Inner projections for two particles in a two-dimensional trap, with Rydberg-dressed repulsion

Two particles in ℝ² have H = ½(p₁² + p₂² + r₁² + r₂²) + V in oscillator units, with V = 8000/(64 + r⁶) at distance r. E is the second level with relative angular momentum 5 (as for polarized fermions) and an unexcited centre of mass.

Bounds are rounded outwards (lower ones down, upper ones up). Gaps come from the printed numbers.

Write the state as f(r) times the free r⁵ exp(−r²/4). On f, H = 7 + K + V, and means ⟨…⟩ have the weight r¹¹ exp(−r²/2). Here Krᵏ = k rᵏ − k(k + 10) rᵏ⁻², so Kr² = −24 + 2r², Kr³ = −39r + 3r³ and Kr⁴ = −56r² + 4r⁴. Its levels are 0, 2, 4, 6, 8, … ⟨Krᵏ⟩ = 0 and ⟨r⟩ = μ = (693/256)√(π/2) ≈ 3.392761 give ⟨r²⟩ = 12, ⟨r³⟩ = 13μ, ⟨r⁴⟩ = 168, ⟨r⁵⟩ = 195μ, ⟨r⁶⟩ = 2688, ⟨r⁷⟩ = 3315μ, ⟨r⁸⟩ = 48384, ⟨r⁹⟩ = 62985μ, ⟨r¹⁰⟩ = 967680, ⟨r¹¹⟩ = 1322685μ, ⟨r¹²⟩ = 21288960, ⟨r¹³⟩ = 30421755μ and ⟨r¹⁴⟩ = 510935040.

Schwarz's inequality gives V ≥ |g⟩⟨g|/⟨g²/V⟩ for any g. Choosing g = (K − ε)f makes this weaker repulsion solvable: it lifts as many of K's levels above ε as the quadratic form G = ⟨fg⟩ + ⟨g²/V⟩ has negative directions. Try f = 1 − (1/12)r², with Kf = 2 − (1/6)r² and 1/V = (64 + r⁶)/8000:
⟨f²⟩ = ⟨1 − (1/6)r² + (1/144)r⁴⟩ = 1 − 2 + 7/6 = 1/6
⟨(64 + r⁶)f²⟩ = ⟨64 − (32/3)r² + (4/9)r⁴ + r⁶ − (1/6)r⁸ + (1/144)r¹⁰⟩ = 4064/3.
So G = (127/750)(ε − 2)² − (1/6)(ε − 2), negative from 2.000 to 2.984. Hence E − 7 ≥ 2.984.

At ε = 4.918, two of three levels must be lifted:
f = 1 − 0.16198r² + 0.024768r³ − 0.0000883r⁴
g ≈ −1.03048 − 0.965952r + 0.477602r² − 0.047505r³ + 0.0000810594r⁴ (used unrounded)
⟨fg⟩ ≈ −0.1493
⟨g²/V⟩ ≈ 0.06236;
f = 1 − 0.7631r² + 0.33748r³ − 0.039407r⁴
g ≈ 13.3964 − 13.1617r + 4.43352r² − 0.647287r³ + 0.0361756r⁴ (used unrounded)
⟨fg⟩ ≈ −0.0856284
⟨g²/V⟩ ≈ 0.0855957.
G ≈ [[−0.08694, 1.16×10⁻⁵], [1.16×10⁻⁵, −0.0000327]] is negative definite, so E − 7 ≥ 4.918. Bazley's projection on 2, 3, 4, 8 and 16 of K's eigenfunctions gives 4.000, 4.519, 4.943, 5.0087 and 5.012470.

Building f from the first n of 1, r², r³, …, with Rayleigh–Ritz in the same, encloses E − 7. Gaps are relative to V's shift of this level, about 3.01.
n | lower | upper | gap | time
3 | 3.99 | 7.63 | 121% | 20 ms
4 | 4.91 | 5.18 | 9.0% | 20 ms
6 | 5.0088 | 5.0138 | 0.17% | 30 ms
8 | 5.0116 | 5.0128 | 0.040% | 40 ms
12 | 5.012478 | 5.012516 | 0.0013% | 80 ms
16 | 5.0125105 | 5.0125126 | 7.0×10⁻⁵% | 0.13 s
24 | 5.012512329 | 5.012512344 | 5.0×10⁻⁷% | 0.32 s
So 12.012512329 ≤ E ≤ 12.012512344.